Bottom of the lowest band, from local energies, in a hexagonal lattice with plane group p31m

A particle in the infinite continuum has H = −∇² + V, where

V = −2 C₁
C₁ = sin(3x − 2y) + sin(3x − y) − sin(2x − 3y) − sin(2x + y) − sin(x − 3y) − sin(x + 2y)

The coordinates are the phases bᵢ·r of the cell's reciprocal basis, so ∇² = ∂x² + ∂x∂y + ∂y², with energies in units of ħ²b₁²/2m. Reciprocal vectors G = (h, j) have integer entries, and |G|² = h² + hj + j². Bound the least energy E₀, which is measured from V's mean.

Bounds and percentage ranges are rounded outwards (lower limits down, upper ones up). Percentages come from the printed numbers.

Term by term V ≥ −(2×6) = −12, and subdividing the cell proves V ≥ v = −8.79. To improve on E₀ ≥ −8.79, write H = (∇ + ∇S)†·(∇ + ∇S) + ε, with S real and periodic. Here ε = V + ∇²S − |∇S|² is the local energy of exp(−S). The first term is nonnegative and annihilates exp(−S), so min ε ≤ E₀ ≤ max ε (Barta).

Build S from C₁. Each symmetrized wave C below has −∇²C = tC, so its coefficient in ∇Cᵢ·∇Cⱼ is that in CᵢCⱼ times (tᵢ + tⱼ − t)/2.

wave | t | size at most
C₁ | 7 | 6
C₂ = cos x + cos y + cos(x − y) | 1 | 3
C₃ = cos(2x − y) + cos(x − 2y) + cos(x + y) | 3 | 3
C₄ = cos(3x − 2y) + cos(3x − y) + cos(2x − 3y) + cos(2x + y) + cos(x − 3y) + cos(x + 2y) | 7 | 6
C₅ = cos(4x − 2y) + cos(2x − 4y) + cos(2x + 2y) | 12 | 3
C₆ = cos 4x + cos 4y + cos(4x − 4y) | 16 | 3
C₇ = cos(5x − 4y) + cos(5x − y) + cos(4x − 5y) + cos(4x + y) + cos(x − 5y) + cos(x + 4y) | 21 | 6
C₈ = cos 5x + cos 5y + cos(5x − 5y) | 25 | 3
C₉ = cos(6x − 3y) + cos(3x − 6y) + cos(3x + 3y) | 27 | 3
C₁₀ = cos(6x − 4y) + cos(6x − 2y) + cos(4x − 6y) + cos(4x + 2y) + cos(2x − 6y) + cos(2x + 4y) | 28 | 6

C₁² = 3 + C₂ − C₃ − C₄ − C₅ + C₆ + C₇ + C₈ − C₉ − (1/2) C₁₀, so |∇C₁|² = 21 + (13/2) C₂ − (11/2) C₃ − (7/2) C₄ − C₅ − C₆ − (7/2) C₇ − (11/2) C₈ + (13/2) C₉ + (7/2) C₁₀

For S = s₁C₁, ε has mean −21 s₁², and its terms include C₁ times −2 − 7 s₁.

The coefficient −2/7 would make ∇²S cancel V. Tuned for a term-by-term estimate, S = −0.13 C₁ gives
ε = −0.3549 − 1.09 C₁ − 0.10985 C₂ + 0.09295 C₃ + 0.05915 C₄ + 0.0169 C₅ + 0.0169 C₆ + 0.05915 C₇ + 0.09295 C₈ − 0.10985 C₉ − 0.05915 C₁₀.
The waves add up to at most 8.923 in size, so E₀ ≥ −9.28, which is no better than v.

Tuned for the true minimum, S = −0.18 C₁ gives
ε = −0.6804 − 0.74 C₁ − 0.2106 C₂ + 0.1782 C₃ + 0.1134 C₄ + 0.0324 C₅ + 0.0324 C₆ + 0.1134 C₇ + 0.1782 C₈ − 0.2106 C₉ − 0.1134 C₁₀.
At (0, 3π/2), ε ≈ −3.35, and subdivision proves −3.56 ≤ ε ≤ 3.3 everywhere.

Since min ε is concave in S, it can be maximized numerically, and then proved by subdivision. The listed waves join S in order of their terms' sizes in the last ε above. The shortfall is measured from the upper end of −2.130 ≤ E₀ ≤ −2.129, which Ritz's method and a Schur complement give in 468 fully symmetric functions (the ground state is positive, so it has that symmetry).

waves in S | rounded coefficient of C₁ | E₀ ≥ | relative shortfall | time
C₁ | −0.18 | −3.55 | 67% | 32 ms
+ C₄, C₇ | −0.19 | −3.05 | 43% | 45 ms
+ C₂, C₉, C₁₀ | −0.23 | −2.75 | 29% | 0.1 s
+ C₃, C₅, C₆, C₈ | −0.23 | −2.57 | 21% | 0.1 s
+ 10 more from the previous row's ε | −0.25 | −2.39 | 12% | 0.8 s
+ 20 more from the previous row's ε | −0.25 | −2.31 | 8.5% | 3.6 s

The dual of the first row minimizes the energy over densities subject only to the uncertainty relation ⟨−∇²⟩ ≥ (49/4) ⟨C₁⟩²/⟨21 + (13/2) C₂ − (11/2) C₃ − (7/2) C₄ − C₅ − C₆ − (7/2) C₇ − (11/2) C₈ + (13/2) C₉ + (7/2) C₁₀⟩. These means are uncertified:

mean of | relaxed density | ground state
C₁ | 2.6 | 2.2
−∇² | 1.7 | 2.3

Second-order perturbation theory gives −2²×3/7 ≈ −1.714, which is provably too high, by 19% to 20% of |E₀|.